Seven quantum particles joined as a network of 7 bonds: bounds from springs

Seven distinguishable particles of mass 1 move in the two-dimensional continuum at zero total momentum. They are bonded along 12, 14, 15, 23, 36, 37, 67, and H = Σpᵢ²/2mᵢ + Σ_bonds v(r), with ħ = 1. Bound the ground-state energy E for v = √r and v = r.

Bounds are rounded outwards (lower ones down, upper ones up), and the constants in their formulas in the safe direction. Percentages come from the printed numbers.

If the kinetic energy is at least Σap², with each p conjugate to its bond, then E is at least the sum of the lowest levels e(a) of ap² + v. The naive split divides each particle's 1/2m equally among its bonds. Any springs kr²/2 on the bonds give a split that wastes nothing: if their ground state has ⟨r²⟩ = D on a bond, then a = kD²/2 and p = Σₗ⟨rₗ·r⟩pₗ/⟨r²⟩ (optimized Hall–Post). In the tables D, a and e are rounded down in turn, and sums count each bond of a row. For k = 1 the normal modes' z = ω² solve (z − 1)(z − 3)(z² − 4z + 1)(z² − 6z + 7) = 0, and are 0.268, 1, 1.59, 3, 3.73, 4.41, so Σω = ΣD ≈ 8.542.
bonds | naive a | D | a
12 | 1/6 + 1/4 = 5/12 | 1.24831 | 0.77913
14, 15 | 1/6 + 1/2 = 2/3 | 1.32828 | 0.88216
23 | 1/4 + 1/6 = 5/12 | 1.24831 | 0.77913
36, 37 | 1/6 + 1/4 = 5/12 | 1.11695 | 0.62378
67 | 1/4 + 1/4 = 1/2 | 1.15470 | 0.66666

For v = √r, scaling gives e(a) ≥ 1.51575 a^(1/5). The best springs obey k ∝ 1/D^(3/4), solved by iteration (0.06 s) and rounded.
bond | naive e | e at k = 1 | tuned k | D | a | e
12 | 1.272 | 1.44194 | 0.88 | 1.33350 | 0.78241 | 1.44315
14 (×2) | 1.397 | 1.47821 | 0.82 | 1.46492 | 0.87985 | 1.47743
23 | 1.272 | 1.44194 | 0.88 | 1.32502 | 0.77249 | 1.43948
36 (×2) | 1.272 | 1.37922 | 1 | 1.12286 | 0.63040 | 1.38213
67 | 1.319 | 1.39768 | 0.97 | 1.16642 | 0.65985 | 1.39481
Summing over bonds gives E ≥ 9.201 (naive), 9.99642 (k = 1) and 9.99656 (tuned k). Parabolas α + 0.287 kr²/2 that touch v lie above it, so envelope theory gives Σα + Σω ≤ 6.529 + 8.120 × √0.287, and E ≤ 10.880. A Gaussian with variances sD has ⟨H⟩ ≤ 2.0298/s + 8.0259 s^(1/4), so E ≤ 10.056 at s = 1.01. Write it as exp(−ρ²/4s). Any function of this hyperradius ρ sees at most −0.67660∇² + 4.3810 √ρ in 12 dimensions, the operator that reproduces those terms, so E ≤ 10.042.
Thus 9.99656 ≤ E ≤ 10.042. Relative to the best upper bound, the three splits fall short by 8.4%, 0.45% and 0.45%, and the envelope misses by 8.3%. Tuning the springs closes under 1% of the gap left at k = 1.

For v = r, scaling gives e(a) ≥ 1.73721 a^(1/3). The best springs obey k ∝ 1/√D, solved by iteration (0.06 s) and rounded.
bond | naive e | e at k = 1 | tuned k | D | a | e
12 | 1.297 | 1.59853 | 0.93 | 1.29616 | 0.78121 | 1.59995
14 (×2) | 1.517 | 1.66610 | 0.89 | 1.40683 | 0.88073 | 1.66520
23 | 1.297 | 1.59853 | 0.93 | 1.29132 | 0.77539 | 1.59597
36 (×2) | 1.297 | 1.48432 | 1 | 1.12061 | 0.62788 | 1.48757
67 | 1.378 | 1.51758 | 0.98 | 1.16247 | 0.66215 | 1.51415
Summing over bonds gives E ≥ 9.600 (naive), 11.01548 (k = 1) and 11.01561 (tuned k). Parabolas α + 0.929 kr²/2 that touch v lie above it, so envelope theory gives Σα + Σω ≤ 3.993 + 8.291 × √0.929, and E ≤ 11.985. A Gaussian with variances sD has ⟨H⟩ ≤ 2.0728/s + 9.8291 √s, so E ≤ 11.057 at s = 0.562. Functions of its hyperradius see at most −0.69094∇² + 2.8971 ρ in 12 dimensions, so E ≤ 11.047.
Thus 11.01561 ≤ E ≤ 11.047. Relative to the best upper bound, the three splits fall short by 13%, 0.29% and 0.28%, and the envelope misses by 8.5%. Tuning the springs closes under 1% of the gap left at k = 1.